Density-matrix conditions for an acyclic C₁₂H₁₄ dianion in the Hubbard model

The neutral parent is C₁₂H₁₄, with the SMILES [CH2]C(=C)C=CC(=CC=C)C([CH2])=C. Its 12 carbons, numbered in that order, have one π orbital each, and the 11 bonds are 1–2–3, 4–5–6–7–8–9, 10–11, 2–4, 6–10 and 10–12. The Hamiltonian is H = −t Σ hᵢⱼ + U Σ nᵢ↑nᵢ↓, where hᵢⱼ = Σσ (c†ᵢσ cⱼσ + h.c.) hops along a bond. Here t = 1 and U = 3, so energies are in units of t.

We bound E₀, the lowest energy of this finite lattice model with 14 π electrons and any spin, by minimizing ⟨H⟩ under conditions that every two-electron density matrix obeys. The dual solutions are verified in interval arithmetic.

Bounds are rounded outwards (lower ones down, upper ones up). Gaps, gains and their percentages come from the printed numbers.

The Hückel levels are ±2.158, ±1.792, ±1.414, ±1, ±0.366 and 0 (twice), so 14 free electrons close a shell below a gap of 0.366. The best determinant found, which breaks spin symmetry with |n↑ − n↓| up to 0.80, gives E₀ ≤ −1.762 and a Lanczos vector of spin 1 over 627,264 determinants gives E₀ ≤ −2.827, a correlation energy of 1.065.

Averaged over spin rotations and the four permutations of the atoms that preserve H, the one- and two-electron density matrices have 2967 distinct entries, which fix ⟨H⟩ and are tied by ⟨Σnᵢ⟩ = 14 and ⟨c†c(Σnᵢ − 14)⟩ = 0. Condition D asks for ⟨A†A⟩ ≥ 0 for every combination A of products cc, which gives blocks of 78 singlet and 66 triplet pairs. Alone, it lets all 91 electron pairs take the ground state of two electrons with the one-body terms divided by 13. That energy is at least −0.3058 for a singlet and −0.3039 for a triplet, so E₀ ≥ 91×(−0.3058) = −27.8278. This puts 10.51 electrons in one orbital.

Q does the same for c†c†, and G for c†c less a constant, with 144 charge and 144 spin operators. T1 and T2 ask for ⟨A†A + AA†⟩ ≥ 0 with A made of ccc or of c†cc, in which three-electron terms cancel. Here their terms lie on at most two atoms or on one of the 13 connected triples. Symmetry splits the blocks further.

conditions | largest block | seconds | E₀ ≥ | gap/correlation energy
DQ | 57 | 11 | −5.179 | 221%
DG | 102 | 23 | −4.049 | 115%
DQG | 102 | 25 | −3.381 | 52%
DQG + T1 | 112 | 29 | −3.257 | 40%
DQG + T2 terms within a bond | 102 | 27 | −3.380 | 52%
DQG + T2 terms on any two atoms | 286 | 38 | −3.252 | 40%
DQG + T1 + T2 | 346 | 55 | −3.108 | 26%

The optima found violate the missing conditions by these lowest eigenvalues, for A with a unit vector of coefficients over distinct products of spin orbitals.

optimum | Q (singlet, triplet) | G (charge, spin) | T1 (spin ½, 3/2) | T2 (spin ½, 3/2)
D | −5.8, −5.8 | −34, −63 | −4.7, −2.8 | −29, −28
DQ | imposed | −0.34, −0.43 | −0.080, −0.038 | −0.43, −0.41
DG | −0.24, −0.044 | imposed | −0.15, −0.0083 | −0.17, −0.032
DQG | imposed | imposed | −0.032, −0.0075 | −0.032, −0.020
DQG + T1 | imposed | imposed | imposed | −0.021, −0.018

A most violated T2 operator at the DQG optimum has 6%, 64% and 30% of its weight on one, two and three atoms. Of the 0.273 that T1 and T2 gain together, T1 alone brings 45% and T2 within bonds 0.4%. Taking one block out of DQG lowers its unrounded bound by 0.540 for Q's singlets, 0.350 for G's spin block, 0.134 for D's singlets, 0.070 for G's charge block and 0.021 for Q's triplets, and by under 0.001 for D's triplets. Some of the uncertified optimal moments compare with the symmetry-averaged trial state's as follows.

moment | DQ | DQG | all five | trial state
⟨n₁⟩ | 1.206 | 1.196 | 1.192 | 1.053
⟨n₂⟩ | 1.139 | 1.140 | 1.145 | 1.074
⟨n₄⟩ | 1.141 | 1.157 | 1.151 | 1.167
⟨n₅⟩ | 1.139 | 1.144 | 1.150 | 1.161
⟨n₆⟩ | 1.140 | 1.155 | 1.160 | 1.144
⟨n₁↑n₁↓⟩ | 0.212 | 0.219 | 0.224 | 0.108
⟨n₂↑n₂↓⟩ | 0.173 | 0.235 | 0.254 | 0.206
⟨n₄↑n₄↓⟩ | 0.164 | 0.217 | 0.227 | 0.252
⟨n₅↑n₅↓⟩ | 0.172 | 0.219 | 0.236 | 0.255
⟨n₆↑n₆↓⟩ | 0.166 | 0.236 | 0.257 | 0.258
⟨h₁₂⟩ | 1.142 | 1.067 | 1.061 | 1.018
⟨h₂₄⟩ | 0.790 | 0.858 | 0.894 | 0.927
⟨h₄₅⟩ | 1.278 | 1.166 | 1.200 | 1.163
⟨h₅₆⟩ | 1.009 | 1.000 | 1.003 | 1.056
⟨h₆₇⟩ | 1.052 | 1.000 | 1.038 | 1.081
⟨S₁·S₂⟩ | −0.541 | −0.246 | −0.218 | −0.244
⟨S₂·S₄⟩ | −0.261 | −0.142 | −0.140 | −0.152
⟨S₄·S₅⟩ | −0.639 | −0.277 | −0.278 | −0.231
⟨S₅·S₆⟩ | −0.411 | −0.190 | −0.177 | −0.180
natural occupation 6 | 1.556 | 1.480 | 1.436 | 1.846
natural occupation 7 | 1.524 | 1.419 | 1.392 | 1.033
natural occupation 8 | 1.000 | 1.077 | 1.081 | 1.000
natural occupation 9 | 0.081 | 0.242 | 0.236 | 0.209

As U varies, the first three rungs give these lower bounds.

U | best determinant | trial spin | E₀ ≤ | DQ | DG | DQG | last gap/correlation energy
−4 | −33.097 | 0 | −34.149 | −189.008 | −34.660 | −34.526 | 36%
1 | −9.231 | 0 | −9.456 | −10.079 | −9.599 | −9.497 | 18%
2 | −5.291 | 0 | −5.923 | −7.490 | −6.585 | −6.218 | 47%
4 | 1.338 | 1 | −0.019 | −2.977 | −1.843 | −0.797 | 57%
8 | 11.249 | 1 | 9.702 | 5.411 | 5.220 | 8.333 | 88%
16 | 27.872 | 1 | 26.822 | 21.658 | 16.355 | 24.986 | 175%